A one-dimensional cluster A₂BC with contact forces

The real line holds two bosons A of mass 1, one particle B of mass 1 and one particle C of mass 1. H = Σpᵢ²/2mᵢ + Σgᵢⱼδ(xᵢ − xⱼ) over six pairs (ħ = 1), where g(AA) = −3, g(AB) = −1, g(AC) = −3 and g(BC) = −3. Is A₂BC stable, and where is the bottom E of its spectrum?

Decimal bounds, including those on the margin of stability, are rounded outwards (lower ones down, upper ones up). Percentages come from the printed bounds.

A pair of reduced mass μ has the cusp exp(−κ|x|), with κ = −μg: κ(AA) = 3 × 1/2 = 3/2, κ(AB) = 1 × 1/2 = 1/2, κ(AC) = 3 × 1/2 = 3/2 and κ(BC) = 3 × 1/2 = 3/2. So A₂ is bound at −½ × 3/2 × 3 = −9/4, AB is bound at −½ × 1/2 × 1 = −1/4, AC is bound at −½ × 3/2 × 3 = −9/4 and BC is bound at −½ × 3/2 × 3 = −9/4.

Hall–Post: the internal kinetic energy is the sum of the pairs' relative ones with weights (mᵢ + mⱼ)/4, and each weight divides that pair's energy. That gives E ≥ −(9/4)/(1/2) − 2 × (1/4)/(1/2) − 2 × (9/4)/(1/2) − (9/4)/(1/2) = −19.

Barta: E is at least the least Hψ/ψ of any positive ψ. The product ψ of the six cusps cancels every δ, and decays in each gap at the rate a = Σκ of the pairs spanning it. With vᵢ = −∂ᵢ ln ψ/mᵢ, the six orderings up to reflection have
ordering | a | v | Hψ/ψ = −Σ½mv² | probability
AABC | 7/2, 4, 9/2 | −7/2, −1/2, −1/2, 9/2 | −49/8 − 1/8 − 1/8 − 81/8 = −33/2 | 175/1258
AACB | 7/2, 4, 5/2 | −7/2, −1/2, 3/2, 5/2 | −49/8 − 1/8 − 9/8 − 25/8 = −21/2 | 315/1258
ABAC | 7/2, 5, 9/2 | −7/2, −3/2, 1/2, 9/2 | −49/8 − 9/8 − 1/8 − 81/8 = −35/2 | 70/629
ABCA | 7/2, 5, 7/2 | −7/2, −3/2, 3/2, 7/2 | −49/8 − 9/8 − 9/8 − 49/8 = −29/2 | 90/629
ACAB | 7/2, 5, 5/2 | −7/2, −3/2, 5/2, 5/2 | −49/8 − 9/8 − 25/8 − 25/8 = −27/2 | 126/629
BAAC | 5/2, 5, 9/2 | −5/2, −5/2, 1/2, 9/2 | −25/8 − 25/8 − 1/8 − 81/8 = −33/2 | 98/629
The least value, in ABAC, proves E ≥ −35/2 = −17.5000. The probabilities go as 1/Πa, and averaging gives E ≤ −17891/1258 ≤ −14.2217.

The v need not be a gradient. Squaring ∂ᵢ + mᵢvᵢ proves E ≥ −max Σ½mv² whenever the separation speeds of two neighbours, before and after their exchange, add up to at least −2g: 6 for AA, 2 for AB, 6 for AC and 6 for BC. The optimum rounds to this, with v reversed and negated in mirror images.
ordering | v | Σ½mv²
AABC | −3.44, −0.44, −0.19, 4.09 | 14.3957
AACB | −3.89, −0.89, 1.53, 3.25 | 14.4138
ABAC | −3.18, −1.34, 0.41, 4.1 | 14.44305
ABCA | −3.32, −1.67, 1.33, 3.64 | 14.4149
ACAB | −3.81, −1.23, 2.35, 2.7 | 14.42075
BAAC | −2.48, −2.32, 0.68, 4.1 | 14.4026
In AACB, for instance, AA has 2 × 3 = 6, AC has 2.42 + 3.58 = 6 with ACAB and CB has 1.72 + 4.28 = 6 with AABC. Hence E ≥ −14.44305.

For an upper bound, let the rate in a gap depend freely on the two groups that it separates: a = 3.6 for A–ABC, 2.8 for B–A₂C, 4.3 for C–A₂B, 4.3 for A₂–BC and 5 for AB–AC.
ordering | probability | v | Σ½mv² | contacts Σga
AABC | 0.1460 | −3.6, −0.7, 0, 4.3 | 15.97 | −10.8 − 4.3 − 12.9 = −28
AACB | 0.2242 | −3.6, −0.7, 1.5, 2.8 | 11.77 | −10.8 − 12.9 − 8.4 = −32.1
ABAC | 0.1256 | −3.6, −1.4, 0.7, 4.3 | 16.95 | −3.6 − 5 − 12.9 = −21.5
ABCA | 0.1500 | −3.6, −1.4, 1.4, 3.6 | 14.92 | −3.6 − 15 − 10.8 = −29.4
ACAB | 0.1928 | −3.6, −1.4, 2.2, 2.8 | 13.80 | −10.8 − 15 − 2.8 = −28.6
BAAC | 0.1614 | −2.8, −2.2, 0.7, 4.3 | 15.83 | −2.8 − 15 − 12.9 = −30.7
The unrounded entries give E ≤ −14.3118, and sums of 3, 8 and 24 such functions, with identical particles told apart and then symmetrized, give −14.3313, −14.3479 and −14.3512 (1.1 s).

Against E ≤ −14.3512, relative gaps are 32% for Hall–Post, 22% for Barta and 0.44% for the unrounded v, whose bound is −14.4145 (20 ms). Uncertified, the optimum's multipliers (and the trial state) give probability 0.197 (0.214) to AACB, 0.187 (0.189) to ACAB and 0.173 (0.167) to BAAC, the trial state's three likeliest orderings, while ⟨δ⟩ is 2.13 (2.14) for AA, 1.54 (1.58) for AB, 2.21 (2.19) for AC and 2.04 (2.01) for BC.

The same bound on the fragments gives thresholds of −9 for B + A₂C, at least −5.8196 for A + ABC, −9/2 for A₂ + BC, at least −3.2198 for C + A₂B and −5/2 for AB + AC. So A₂BC is stable, by at least 5.3512 and at most 5.4145, against B + A₂C.